Frustrating spins 3/2 on a pair of butterflies sharing a body site

All 7 sites have spin s = 3/2. H = Σ J Sᵢ·Sⱼ over 10 bonds:
J = 2 on 1–2, 2–3
J = 1 on 1–4, 1–5, 3–6, 3–7
J = x on 2–4, 2–5, 2–6, 2–7
As x rises from 0, bound the first point x* at which the ground state's total spin changes.

Bounds are rounded outwards (lower ones down, upper ones up), and the intercepts and slopes of the states' lines are rounded up. Percentages come from the printed bounds.

Write H = A + xB. For x ≤ 0, Lieb–Mattis applies to the sublattices {1,3} and {2,4,5,6,7}, of spins 2×3/2 = 3 and 5×3/2 = 15/2, so S = 9/2. Let E be the lowest energy with S = 9/2, and F that of the other 10 sectors. Certified diagonalization (0.1 s) gives, at x = 0:
S | multiplets | energy ≥ | slope ⟨B⟩ ≤
1/2 | 210 | −18.468 | 2.280
3/2 | 364 | −19.305 | 3.730
5/2 | 426 | −20.137 | 5.227
7/2 | 400 | −20.947 | 6.743
9/2 | 315 | −21.731 | 8.268
11/2 | 210 | −17.862 | 7.529
13/2 | 119 | −13.268 | 6.562
15/2 | 56 | −7.813 | 5.374
The 3 sectors left out have energy ≥ −1.047.

Split B into solvable pieces, with S(…) summing spins:
  S₂·S(4,5,6,7) ≥ −(3/2)×(6 + 1) = −10.5
So B ≥ −10.5. By Weyl, F ≥ −20.947 − 10.5x while E's state at x = 0 gives E ≤ −21.73 + 8.268x, so x* ≥ 0.783/18.768 ≥ 0.0417.

E and F are concave, so they lie above their chords and below their states' lines ⟨A⟩ + x⟨B⟩. The spin holds while one of E's lines is under F's chords, and has changed once one of F's lines is under E's chords. A coarse scan first finds the spin changed at x = 1, so start there.
x = 1: E ≥ −17.145 with line −13.047 − 4.096x, and F ≥ −17.817 (S = 7/2) with line −13.303 − 4.512x.
  −21.73 + 8.268x minus F's chord is −0.783 at 0 and 4.355 at 1, so x* ≥ 1×0.783/5.138 ≥ 0.15.
  −13.303 − 4.512x minus E's chord is 8.428 at 0 and −0.67 at 1, so x* ≤ 1×8.428/9.098 ≤ 0.93.
x = 0.5: E ≥ −17.895 with line −21.135 + 6.482x, and F ≥ −17.795 (S = 7/2) with line −20.535 + 5.481x.
  [0, 0.5] is safe: at worst, at 0.5, −17.894 < −17.795.
  −21.135 + 6.482x minus F's chord is −0.099 at 0.5 and 3.164 at 1, so x* ≥ 0.5 + 0.5×0.099/3.263 ≥ 0.51.
  −13.303 − 4.512x minus E's chord is 2.336 at 0.5 and −0.67 at 1, so x* ≤ 0.5 + 0.5×2.336/3.006 ≤ 0.89.
x = 0.7: E ≥ −16.881 with line −19.043 + 3.091x, and F ≥ −16.99 (S = 1/2) with line −18.302 + 1.876x.
  −21.135 + 6.482x minus F's chord is −0.099 at 0.5 and 0.3924 at 0.7, so x* ≥ 0.5 + 0.2×0.099/0.4914 ≥ 0.54.
  −18.302 + 1.876x minus E's chord is 0.531 at 0.5 and −0.1078 at 0.7, so x* ≤ 0.5 + 0.2×0.531/0.6388 ≤ 0.67.
x = 0.6: E ≥ −17.304 with line −20.433 + 5.217x, and F ≥ −17.285 (S = 7/2) with line −20.077 + 4.656x.
  [0.5, 0.6] is safe: at worst, at 0.6, −17.302 < −17.285.
  −20.433 + 5.217x minus F's chord is −0.0178 at 0.6 and 0.2089 at 0.7, so x* ≥ 0.6 + 0.1×0.0178/0.2267 ≥ 0.607.
  −18.302 + 1.876x minus E's chord is 0.1276 at 0.6 and −0.1078 at 0.7, so x* ≤ 0.6 + 0.1×0.1276/0.2354 ≤ 0.655.
x = 0.63: E ≥ −17.1551 with line −20.1032 + 4.6797x, and F ≥ −17.1601 (S = 5/2) with line −19.4306 + 3.6042x.
  −20.1032 + 4.6797x minus F's chord is −0.01038 at 0.6 and 0.005111 at 0.63, so x* ≥ 0.6 + 0.03×0.01038/0.015491 ≥ 0.6201.
  −19.4306 + 3.6042x minus E's chord is 0.03592 at 0.6 and −0.004854 at 0.63, so x* ≤ 0.6 + 0.03×0.03592/0.040774 ≤ 0.6265.
x = 0.625: E ≥ −17.1787 with line −20.163 + 4.7751x, and F ≥ −17.1782 (S = 5/2) with line −19.4555 + 3.6438x.
  [0.6, 0.625] is safe: at worst, at 0.625, −17.1785 < −17.1782.
  −20.163 + 4.7751x minus F's chord is −0.0003625 at 0.625 and 0.005413 at 0.63, so x* ≥ 0.625 + 0.005×0.0003625/0.0057755 ≥ 0.6253.
  −19.4555 + 3.6438x minus E's chord is 0.000575 at 0.625 and −0.004806 at 0.63, so x* ≤ 0.625 + 0.005×0.000575/0.005381 ≤ 0.6256.

So 0.6253 ≤ x* ≤ 0.6256. The width is 0.048% of the lower end, and Weyl's bound reached 6.7% of that end. To first order in x, S = 7/2 would cross at (−20.947 + 21.731)/(8.268 − 6.743) ≈ 0.514. Classical spins start to cant near 0.500. Further diagonalization finds a ground state with S = 5/2 at x = 0.627; S = 7/2 at x = 1, 1.5, 2 and 3; S = 3/2 at x = 5 and 10.